Inner projections for two electrons on a 3-sphere, with truncated Coulomb repulsion

Two electrons on the surface of a 3-sphere in ℝ⁴ have H = −½(∇₁² + ∇₂²) + V, with V = 20/(1 + r) along the chord r, for unit radius. E is the lowest level of symmetry ³Pᵉ, whose states are functions of r times x₁y₂ − x₂y₁.

Bounds are rounded outwards (lower ones down, upper ones up). Gaps come from the printed numbers.

Write the state as f(r) times the free state with orbital momenta 1 and 1. On f, H = 3 + K + V, and means ⟨…⟩ have the weight r⁴(4 − r²)^(3/2) on [0, 2]. Here Krᵏ = ¼k(k + 8) rᵏ − k(k + 3) rᵏ⁻², so Kr² = −10 + 5r² and Kr³ = −18r + (33/4)r³. Its levels are 0, 5, 12, 21, … ⟨Krᵏ⟩ = 0 and ⟨r⟩ = μ = (4096/945)/π ≈ 1.379680 give ⟨r²⟩ = 2, ⟨r³⟩ = (24/11)μ, ⟨r⁴⟩ = 14/3, ⟨r⁵⟩ = (768/143)μ, ⟨r⁶⟩ = 12 and ⟨r⁷⟩ = (2048/143)μ.

Schwarz's inequality gives V ≥ |g⟩⟨g|/⟨g²/V⟩ for any g. Choosing g = (K − ε)f makes this weaker repulsion solvable: it lifts as many of K's levels above ε as the quadratic form G = ⟨fg⟩ + ⟨g²/V⟩ has negative directions. Try f = 1, with Kf = 0 and 1/V = (1 + r)/20:
⟨(1 + r)f²⟩ = ⟨1 + r⟩ = 1 + μ.
So G ≈ 0.118984ε² − ε, negative from 0 to 8.404. K's next level is 5, so this proves only E − 3 ≥ 5.

At ε = 8.315, two levels must be lifted:
f = 1 − 0.36r² − 0.065r³
g = −4.715 + 1.17r + 1.1934r² + 0.004225r³
⟨fg⟩ ≈ −0.6010
⟨g²/V⟩ ≈ 0.2368;
f = 1 + 0.66r² − 0.05r³
g = −14.915 + 0.9r − 2.1879r² + 0.00325r³
⟨fg⟩ ≈ ⟨−14.915 + 0.9r − 12.0318r² + 1.343r³ − 1.489014r⁴ + 0.11154r⁵ − 0.0001625r⁶⟩ ≈ −39.81837
⟨g²/V⟩ ≈ ⟨11.122861 + 9.7805113r + 1.9614029r² + 3.1019945r³ + 0.037879446r⁴ + 0.23892675r⁵ − 0.00071053938r⁶ + 5.2812500×10⁻⁷r⁷⟩ ≈ 39.81594.
G ≈ [[−0.3642, 0.000746], [0.000746, −0.00243]] is negative definite, so E − 3 ≥ 8.315. Bazley's projection on 1, 2, 4, 8 and 16 of K's eigenfunctions gives 5.000, 8.31537, 8.315529, 8.3155777 and 8.315579793.

Building f from the first n of 1, r², r³, …, with Rayleigh–Ritz in the same, encloses E − 3. Gaps are relative to V's shift of this level, about 8.32.
n | lower | upper | gap | time
2 | 8.31537 | 8.31591 | 0.0065% | 10 ms
3 | 8.31549 | 8.31564 | 0.0018% | 10 ms
4 | 8.315569 | 8.315584 | 0.00018% | 20 ms
6 | 8.31557969 | 8.31557986 | 2.0×10⁻⁶% | 20 ms
8 | 8.3155798307 | 8.3155798326 | 2.3×10⁻⁸% | 30 ms
So 11.3155798307 ≤ E ≤ 11.3155798326.